Local energies for the three-state quantum Potts model on a star with five arms

The bonds ⟨ij⟩ are 1–2, 1–3, 1–4, 1–5, 1–6. Each site has one of three colours. A bond with equal colours has energy J, and each change of one site's colour has amplitude −h. Enclose the lowest eigenvalue E₀ for
  (a) J = 4; h = 1
  (b) J = 3; h = 1

Bounds are rounded outwards (lower ones down, upper ones up). Percentages come from the rounded numbers as printed.

(a) No off-diagonal element is positive, so by Perron–Frobenius some ground state is nonnegative and has every symmetry. Up to the site permutations (2 3 4 5 6) and (2 3), and renaming the colours, the amplitudes (with their weights) are ψ₁ on AAAAAA (3), ψ₂ on AAAAAB (30), ψ₃ on AAAABB (60), ψ₄ on AAAABC (60), ψ₅ on AAABBB (60), ψ₆ on AAABBC (180), ψ₇ on AABBBB (30), ψ₈ on AABBBC (120), ψ₉ on AABBCC (90), ψ₁₀ on ABBBBB (6), ψ₁₁ on ABBBBC (30), ψ₁₂ on ABBBCC (60). The weight w counts the configurations that share an amplitude. H is symmetric for the squared norm Σ wψ², and ⟨H⟩ = Σ wψ(Hψ)/Σ wψ². On the amplitudes, H acts as
  (Hψ)₁ = 20ψ₁ − 10ψ₂ − 2ψ₁₀
  (Hψ)₂ = −ψ₁ + 15ψ₂ − 4ψ₃ − 4ψ₄ − ψ₇ − ψ₁₁
  (Hψ)₃ = −2ψ₂ + 12ψ₃ − 2ψ₄ − 4ψ₅ − 3ψ₆ − ψ₁₂
  (Hψ)₄ = −2ψ₂ − 2ψ₃ + 12ψ₄ − 6ψ₆ − 2ψ₈
  (Hψ)₅ = −4ψ₃ + 8ψ₅ − 3ψ₆ − 2ψ₇ − 2ψ₈ − ψ₁₂
  (Hψ)₆ = −ψ₃ − 2ψ₄ − ψ₅ + 5ψ₆ − 2ψ₈ − 3ψ₉
  (Hψ)₇ = −ψ₂ − 4ψ₅ + 4ψ₇ − 4ψ₈ − ψ₁₀ − 2ψ₁₁
  (Hψ)₈ = −ψ₄ − ψ₅ − 3ψ₆ − ψ₇ + 3ψ₈ − 3ψ₉ − ψ₁₁ − ψ₁₂
  (Hψ)₉ = −6ψ₆ − 4ψ₈ + 4ψ₉ − 2ψ₁₂
  (Hψ)₁₀ = −ψ₁ − 5ψ₇ − ψ₁₀ − 5ψ₁₁
  (Hψ)₁₁ = −ψ₂ − 2ψ₇ − 4ψ₈ − ψ₁₀ − 4ψ₁₂
  (Hψ)₁₂ = −ψ₃ − ψ₅ − 2ψ₈ − 3ψ₉ − 2ψ₁₁ − 3ψ₁₂
The row sums are 8, 4, 0, 0, −4, −4, −8, −8, −8, −12, −12, −12, so E₀ ≥ −12 (Gershgorin).

For any positive ψ, the lowest level is a weighted average of the entry-by-entry ratios Hψ/ψ, as the overlap of ψ with that nonnegative ground state shows. So the least ratio is a lower bound (Barta), while ⟨H⟩ is an upper bound. ψ = (2, 2, 2, 2, 2, 2, 3, 3, 3, 6, 5, 5) gives Hψ = (8, 4, −3, −2, −15, −13, −26, −23, −22, −48, −46, −44), with ratios of about 4, 2, −1.5, −1, −7.5, −6.5, −8.67, −7.67, −7.33, −8, −9.2, −8.8. The least gives E₀ ≥ −46/5 = −9.2, and ⟨H⟩ = (48 + 240 − 360 − 240 − 1800 − 4680 − 2340 − 8280 − 5940 − 1728 − 6900 − 13200)/(12 + 120 + 240 + 240 + 240 + 720 + 270 + 1080 + 810 + 216 + 750 + 1500) = −7530/1033 ≤ −7.2894.

ψ = (3, 3, 4, 3, 5, 5, 9, 8, 8, 19, 17, 16) gives Hψ = (−8, −12, −15, −24, −41, −30, −72, −65, −62, −152, −136, −131), with ratios of about −2.67, −4, −3.75, −8, −8.2, −6, −8, −8.125, −7.75, −8, −8, −8.19. The least gives E₀ ≥ −41/5 = −8.2, and ⟨H⟩ = (−72 − 1080 − 3600 − 4320 − 12300 − 27000 − 19440 − 62400 − 44640 − 17328 − 69360 − 125760)/(27 + 270 + 960 + 540 + 1500 + 4500 + 2430 + 7680 + 5760 + 2166 + 8670 + 15360) ≤ −7.7672.

Hence −8.2 ≤ E₀ ≤ −7.7672, a gap of 5.6% of the trial energy's depth below the best unsymmetrized configuration (at 0). Numerically (uncertified) E₀ ≈ −7.8364, so the lower bound has 84% of the slack.

(b) Now
  (Hψ)₁ = 15ψ₁ − 10ψ₂ − 2ψ₁₀
  (Hψ)₂ = −ψ₁ + 11ψ₂ − 4ψ₃ − 4ψ₄ − ψ₇ − ψ₁₁
  (Hψ)₃ = −2ψ₂ + 9ψ₃ − 2ψ₄ − 4ψ₅ − 3ψ₆ − ψ₁₂
  (Hψ)₄ = −2ψ₂ − 2ψ₃ + 9ψ₄ − 6ψ₆ − 2ψ₈
  (Hψ)₅ = −4ψ₃ + 6ψ₅ − 3ψ₆ − 2ψ₇ − 2ψ₈ − ψ₁₂
  (Hψ)₆ = −ψ₃ − 2ψ₄ − ψ₅ + 3ψ₆ − 2ψ₈ − 3ψ₉
  (Hψ)₇ = −ψ₂ − 4ψ₅ + 3ψ₇ − 4ψ₈ − ψ₁₀ − 2ψ₁₁
  (Hψ)₈ = −ψ₄ − ψ₅ − 3ψ₆ − ψ₇ + 2ψ₈ − 3ψ₉ − ψ₁₁ − ψ₁₂
  (Hψ)₉ = −6ψ₆ − 4ψ₈ + 3ψ₉ − 2ψ₁₂
  (Hψ)₁₀ = −ψ₁ − 5ψ₇ − ψ₁₀ − 5ψ₁₁
  (Hψ)₁₁ = −ψ₂ − 2ψ₇ − 4ψ₈ − ψ₁₀ − 4ψ₁₂
  (Hψ)₁₂ = −ψ₃ − ψ₅ − 2ψ₈ − 3ψ₉ − 2ψ₁₁ − 3ψ₁₂
The row sums are 3, 0, −3, −3, −6, −6, −9, −9, −9, −12, −12, −12, so E₀ ≥ −12.

ψ = (2, 2, 2, 2, 2, 2, 3, 3, 3, 5, 5, 5) gives Hψ = (0, −4, −9, −8, −19, −17, −28, −26, −25, −47, −45, −44), with ratios of about 0, −2, −4.5, −4, −9.5, −8.5, −9.33, −8.67, −8.33, −9.4, −9, −8.8. The least gives E₀ ≥ −19/2 = −9.5, and ⟨H⟩ = (−240 − 1080 − 960 − 2280 − 6120 − 2520 − 9360 − 6750 − 1410 − 6750 − 13200)/(12 + 120 + 240 + 240 + 240 + 720 + 270 + 1080 + 810 + 150 + 750 + 1500) = −8445/1022 ≤ −8.2632.

ψ = (3, 3, 4, 4, 6, 5, 9, 8, 8, 15, 14, 14) gives Hψ = (−15, −25, −31, −24, −43, −43, −75, −70, −66, −133, −124, −120), with ratios of about −5, −8.33, −7.75, −6, −7.17, −8.6, −8.33, −8.75, −8.25, −8.87, −8.86, −8.57. The least gives E₀ ≥ −133/15 ≥ −8.8667, and ⟨H⟩ = (−135 − 2250 − 7440 − 5760 − 15480 − 38700 − 20250 − 67200 − 47520 − 11970 − 52080 − 100800)/(27 + 270 + 960 + 960 + 2160 + 4500 + 2430 + 7680 + 5760 + 1350 + 5880 + 11760) ≤ −8.4501.

Hence −8.8667 ≤ E₀ ≤ −8.4501, a gap of 4.9% of the trial energy's depth below the best unsymmetrized configuration (at 0). Numerically E₀ ≈ −8.4750, so the lower bound has 94% of the slack.